TE gap above band 3 of a hexagonal photonic crystal of round holes, with plane group p3

Light in the plane of an infinite crystal obeys −∇·(∇H/ε) = (2πν)² H, for the field perpendicular to the plane, where ν is 1 over the vacuum wavelength. The cell is spanned by two unit vectors 120° apart. With centres in fractional coordinates, ε = 1 in discs of radius 0.14 centred at (0.35, 1/60), (2/3, 0.65) and (59/60, 1/3); ε = 1 in a disc of radius 0.11 centred at (1/3, 2/3); and ε = 12 elsewhere. Bound max ν₃(k) and min ν₄(k) over the Brillouin zone.

Bounds, including that on |k|, are rounded outwards (lower ones down, upper ones up). So are the percentages that bound gap/midgap, which come from the printed bounds on ν.

Wave vectors are listed in the reciprocal basis, so exp(2πi G·r) is periodic for integers G = (h, j), and |G|² = (4/3)[h² + hj + j²]. The discs fill f = 3×π×0.14²/(√3/2) ≈ 0.2133 and π×0.11²/(√3/2) ≈ 0.04389 of the cell. So 1/ε has mean 0.3191 and Fourier coefficients (11/12) × Σ f F S, where F = 2J₁(x)/x at x = 2π|G| × radius, and S is the mean of exp(−2πi G·r) over the centres. These are the first few, with each entry calculated from unrounded values:

G | G² | x | F | S | coefficient
(1, 0) | 4/3 | 1.02, 0.80 | 0.876, 0.922 | −0.031 + 0.054i, −0.5 − 0.866i | −0.0239 − 0.0229i
(1, 1) | 4 | 1.76, 1.38 | 0.660, 0.779 | −0.494 − 0.857i, 1 | −0.0324 − 0.1105i
(2, 0) | 16/3 | 2.03, 1.60 | 0.566, 0.714 | 0.056 + 0.098i, −0.5 + 0.866i | −0.0081 + 0.0357i
(1, 2) | 28/3 | 2.69, 2.11 | 0.332, 0.537 | −0.118 + 0.116i, −0.5 + 0.866i | −0.0184 + 0.0262i
(2, 1) | 28/3 | 2.69, 2.11 | 0.332, 0.537 | 0.159 + 0.044i, −0.5 − 0.866i | −0.0005 − 0.0159i
(3, 0) | 12 | 3.05, 2.39 | 0.211, 0.436 | 0.967, 1 | 0.0574
(2, 2) | 16 | 3.52, 2.76 | 0.074, 0.305 | −0.481 + 0.827i, 1 | 0.0053 + 0.0119i

Write [g] for a function's matrix in the kept plane waves. Ritz's method, with [1/ε], gives upper bounds. By Cauchy–Schwarz, multiplication by a positive g is at least the operator that is [1/g]⁻¹ on those waves and 0 on the rest. Apply that to g = 1/ε − 1/c, with a constant c > 12. The omitted waves then decouple and see ε = c. So replacing [1/ε] by 1/c + [1/g]⁻¹ gives lower bounds, so long as each omitted wave has |k + G|² ≥ cν².

Symmetry and time reversal leave 1/6 of the zone, a triangle with corners Γ = (0, 0), K′ = (2/3, −1/3) and K = (1/3, 1/3). There |k| ≤ 0.667, so c = (least omitted |G| − 0.667)²/0.5², rounded down, serves up to ν = 0.5. The usual inverse rule, [ε]⁻¹, is the limit c → ∞, which has no such guarantee. Where a coarse search puts the edges:

waves | next G² | c | ν₃ at Γ | ν₄ at M = (1/2, 0) | ν₄ by the inverse rule | time
19 | 28/3 | 22.8 | [0.347, 0.472] | [0.348, 0.593] | 0.385 | 7 ms
61 | 76/3 | 76.2 | [0.359, 0.401] | [0.397, 0.471] | 0.401 | 17 ms
199 | 76 | 259 | [0.361, 0.377] | [0.402, 0.435] | 0.403 | 0.1 s
595 | 676/3 | 823 | [0.3619, 0.3693] | [0.403, 0.423] | 0.404 | 2.7 s

With 595 waves, the symmetry points and corners have:

k | vacuum ν² | ν₃ | ν₄
Γ | 0, 4/3 (×6) | [0.361, 0.370] | [0.424, 0.441]
M = (1/2, 0) | 1/3 (×2), 1 (×2) | [0.318, 0.326] | [0.403, 0.423]
K′ | 4/9 (×3), 16/9 (×3) | [0.241, 0.251] | [0.470, 0.488]

The quadratic form is convex in k. So on a triangle, the top Ritz value in the centre's three lowest states is greatest at a corner, and bounds ν₃ from above. Five triangles give ν₃ ≤ 0.407:

corners | its ν there
Γ, (1/3, −1/6), (1/6, 1/6) | 0.407, 0.364, 0.364
(1/6, 1/6), (1/3, −1/6), (1/3, 1/12) | 0.344, 0.377, 0.331
(1/6, 1/6), (1/3, 1/12), K | 0.325, 0.332, 0.269
(1/3, −1/6), (1/2, 0), K | 0.405, 0.335, 0.336
(1/3, −1/6), K′, (1/2, 0) | 0.332, 0.271, 0.358

For ν₄, take the lower-bound form, replace it by its tangent in k at the centre, and add a large penalty, of rank three, on its own three lowest states there. The least eigenvalue is then at most ν₄², and concave in k, so it's least at a corner. Five triangles give ν₄ ≥ 0.372, as the worst cell keeps the better bound that the same test gave on a larger cell, from which it was cut:

corners | its ν there | bound kept from a larger cell
Γ, (1/3, −1/6), (1/6, 1/6) | 0.400, 0.405, 0.403 | –
(1/6, 1/6), (1/3, −1/6), K | 0.427, 0.346, 0.437 | 0.372 on Γ, (1/3, −1/6), K
(1/3, −1/6), (1/2, 0), (1/3, 1/12) | 0.412, 0.398, 0.397 | –
(1/3, −1/6), K′, (1/2, 0) | 0.420, 0.457, 0.378 | –
(1/3, 1/12), (1/2, 0), K | 0.410, 0.385, 0.454 | –

Now bisect the worst cell repeatedly, each half keeping its parent's bound if that is better.

triangles | max ν₃ ≤ | min ν₄ ≥ | gap/midgap ≥ | time
1 + 1 | 0.452 | 0.336 | not proved | 1.6 s
5 + 5 | 0.407 | 0.372 | not proved | 8.5 s
20 + 20 | 0.370 | 0.397 | 7.0% | 38 s
20 + 80 | 0.370 | 0.403 | 8.5% | 140 s

So 0.370 < ν < 0.403 has no TE mode. Conversely ν₃ ≥ 0.3619 at Γ and ν₄ ≤ 0.423 at M = (1/2, 0), which encloses both edges and limits the ratio to 15.6%. Before rounding, the cutoff's uncertainty in those two levels makes up nearly all of the enclosures' combined width. Those two Ritz states hold 95% and 83% of their electric energy where ε = 12.

TM modes fill this gap: band 4 runs from below 0.345 at M = (1/2, 0) to above 0.416 at K′ and band 5 runs from below 0.383 at Γ to above 0.455 at M = (1/2, 0).

With 301 waves and other sizes:

radius | max ν₃ | min ν₄
0.125, 0.095 | [0.352, 0.360] | [0.376, 0.397]
0.135, 0.105 | [0.358, 0.367] | [0.393, 0.418]
0.145, 0.115 | [0.365, 0.378] | [0.412, 0.443]
0.155, 0.125 | [0.375, 0.396] | [0.435, 0.471]

Raising ε anywhere lowers every frequency, so 0.378 < ν < 0.393 stays free of TE modes even if each radius errs independently by up to 0.005.